Second-order bounds on the electric field gradient at O7 in 4-aminobenzoic acid

4-Aminobenzoic acid, C₇H₇NO₂, has the SMILES Nc1ccc(C(=O)O)cc1, whose order numbers its heavy atoms. It is held planar, with these (y, z) in Å: N1 (−0.07, −3.08), C2 (−0.07, −1.70), C3 (−1.28, −0.98), C4 (−1.27, 0.41), C5 (−0.06, 1.12), C6 (−0.11, 2.59), O7 (−1.12, 3.27), O8 (1.13, 3.17), C9 (1.15, 0.40), C10 (1.15, −0.99), H on N1 (0.79, −3.60), H on N1 (−0.94, −3.59), H on O8 (0.95, 4.13). The other hydrogens lie on the outer bisectors, with C–H = 1.09 Å. Ĥ is the Coulomb Hamiltonian of 8 of its 12 valence π electrons (64 electrons in all are frozen) in 8 orbitals: π₃² π₄² π₅² π₆² of Hartree–Fock (RHF) in 6-31G, and the 4 virtual π combinations closest to the STO-3G space. Its rounded integrals define a finite-basis problem, not the continuum one. Energies are in Eh, with totals counted from E(RHF) = −473.163 Eh. The Fock levels are π₃ −0.482 (42% on O8), π₄ −0.449 (31% on N1), π₅ −0.350 (27% each on C10 and C3), π₆ −0.303 (27% on C5), π₇ 0.164 (25% on C6), π₈ 0.226, π₉ 0.306 (31% on C6) and π₁₀ 0.463 (20% on C5). Percentages are uncertified weights of orbitals on atoms and, below, of vectors in excitations i → a of the RHF determinant (only the largest are listed).

ψ is the lowest of 1764 ¹A′ states (in Cs), and A is the electric field gradient at O7, Σq(3x² − r²)/r⁵ over all other charges q, about that nucleus (in a.u.). Operators are projected on these states. Enclose ⟨A⟩ in ψ with a width quadratic in the error of the trial states φ: the normalized Møller–Plesset wavefunctions through a given order. A sharp floor under the second level may be used. Bounds are rounded outwards. Widths are taken from the printed bounds; other table entries, intermediate steps and diagnostics use unrounded values.

As exceptions, shares of the width and ratios quoted in the text come from the printed numbers. The bound s on the sine of φ's angle to ψ is rounded up.

The one-electron matrix of A has the rounded eigenvalues −3.339, 0.001 (×2), 0.002 (×2), 0.005, 0.008, 0.013, and the nuclei and frozen electrons add 4.274. Filling the unrounded ones from either end with 4 pairs gives A₋ = −2.4 ≤ A ≤ A₊ = 4.34. The second ¹A′ level (43% π₆ → π₈), rounded down, is β = 0.188. A verified Cholesky factorization of Ĥ − β plus a rank-one term proves that only ψ lies below it (this step needs the whole matrix, and is not timed below). Let E and a be the means in φ, r = (Ĥ − E)φ, σ = ‖r‖ and f = (A − a)φ. By Temple and Eckart, the sine of φ's angle to ψ is at most s = σ/√(σ² + (β − E)²).

For x ⊥ φ, subtracting [Ĥ, |x⟩⟨φ| − |φ⟩⟨x|] from A leaves ⟨A⟩ unchanged since ψ is an eigenstate (the hypervirial theorem). In φ, the mean becomes a′ = a − 2⟨r, x⟩ and the spread ρ = ‖f − Kx‖, where K is Ĥ − E projected off φ. Splitting ψ along and across φ then puts ⟨A⟩ between a′ ∓ 2sρ + s²(A∓ − a′ ∓ 2σ‖x‖), and solving Kx ≈ f removes the term linear in s.

Order 4 has E = −0.0593 and σ = 0.01313, so s = 0.01313/√(0.01313² + 0.2473²) ≈ 0.0531. It has a = 0.8224, ‖f‖ = 2.082 and ⟨r, f⟩ = −0.00193. On f, K has mean 0.49713 and root mean square 0.50966, so the best multiple is x = (0.49713/0.50966²) f = 1.91 f, with ρ = 2.082×√(1 − (0.49713/0.50966)²) ≈ 0.459. With x minimizing ρ among m vectors f, Kf, …:
m | ms | ρ | ‖x‖ | a′ | 2sρ | lower | upper
0 | – | 2.08 | 0 | 0.8224 | 0.221 | 0.59 | 1.06
1 | 14 | 0.459 | 3.99 | 0.8298 | 0.0487 | 0.77 | 0.89
2 | 37 | 0.195 | 4.30 | 0.8331 | 0.0207 | 0.802 | 0.864
4 | 65 | 0.0574 | 4.44 | 0.8357 | 0.00609 | 0.820 | 0.853
8 | 91 | 0.00784 | 4.46 | 0.8366 | 0.000832 | 0.826 | 0.848
16 | 120 | 8.89×10⁻⁵ | 4.46 | 0.8367 | 9.43×10⁻⁶ | 0.827 | 0.847

At m = 8 the bounds are 0.8366 − 0.000832 − 0.00281×(3.237 + 0.12) and 0.8366 + 0.000832 + 0.00281×(3.503 + 0.12). The two terms in ρ are then 7.6% of the width, against 94% at m = 0. The last x is 27% π₃ → π₇, 21% π₄ → π₇ and 16% π₃ → π₉, and its largest contributions to a′ − a are 0.0037 (π₆ → π₇), 0.0023 (π₄ → π₇) and 0.00076 (π₅² π₆ → π₇ π₈²).

Diagonalization gives 0.83664, from which these errors are counted. Each row uses the first m within 15% of its best width (before clipping to A's range), and the last column divides its width by 0.101, the distance from RHF's 0.736 to the uncertified true 0.837 (A₋ or A₊ marks a bound no better than that):
φ | dimension | σ | s | error of a | of the last a′ | width at m = 0 | m used | lower | upper | relative width
RHF | 1 | 0.221 | 0.763 | −0.10 | 0.035 | 6.7 | 4 | A₋ | A₊ | 67
order 1 | 153 | 0.0866 | 0.344 | −0.097 | 0.0072 | 3.9 | 8 | 0.3 | 1.4 | 11
order 2 | 1195 | 0.0440 | 0.177 | −0.057 | 0.0015 | 1.8 | 8 | 0.72 | 0.97 | 2.5
order 3 | 1747 | 0.0239 | 0.0965 | −0.029 | 0.00028 | 0.88 | 8 | 0.802 | 0.874 | 0.71
order 4 | 1764 | 0.0131 | 0.0531 | −0.014 | 4.7×10⁻⁵ | 0.47 | 8 | 0.826 | 0.848 | 0.22
order 6 | 1764 | 0.00378 | 0.0153 | −0.0030 | 2.6×10⁻⁷ | 0.14 | 16 | 0.8358 | 0.8375 | 0.017
order 8 | 1764 | 0.000971 | 0.00393 | −0.00044 | −7.5×10⁻⁸ | 0.034 | 16 | 0.83658 | 0.83670 | 0.0012

From order 1 to order 8, s falls 88-fold, the plain width 110-fold and the corrected one 9200-fold. The RHF value, 0.736035, is first excluded by order 3, and order 8 proves that correlation in this space raises ⟨A⟩ by 0.10054 to 0.10067 a.u. ⟨A⟩ is positive, as order 1 is the first to prove. Of the uncertified shift, 0.101, changes of occupation (chiefly π₅ −0.062, π₆ −0.050, π₇ +0.054, π₈ +0.060 and π₉ +0.030) supply −0.019. The other 0.120 is off-diagonal, A_pq times the density matrix, with its largest terms from π₄–π₇ (2×0.725×0.0349 ≈ 0.051), π₆–π₇ (2×0.355×0.0462 ≈ 0.033) and π₇–π₉ (2×0.731×0.00953 ≈ 0.014).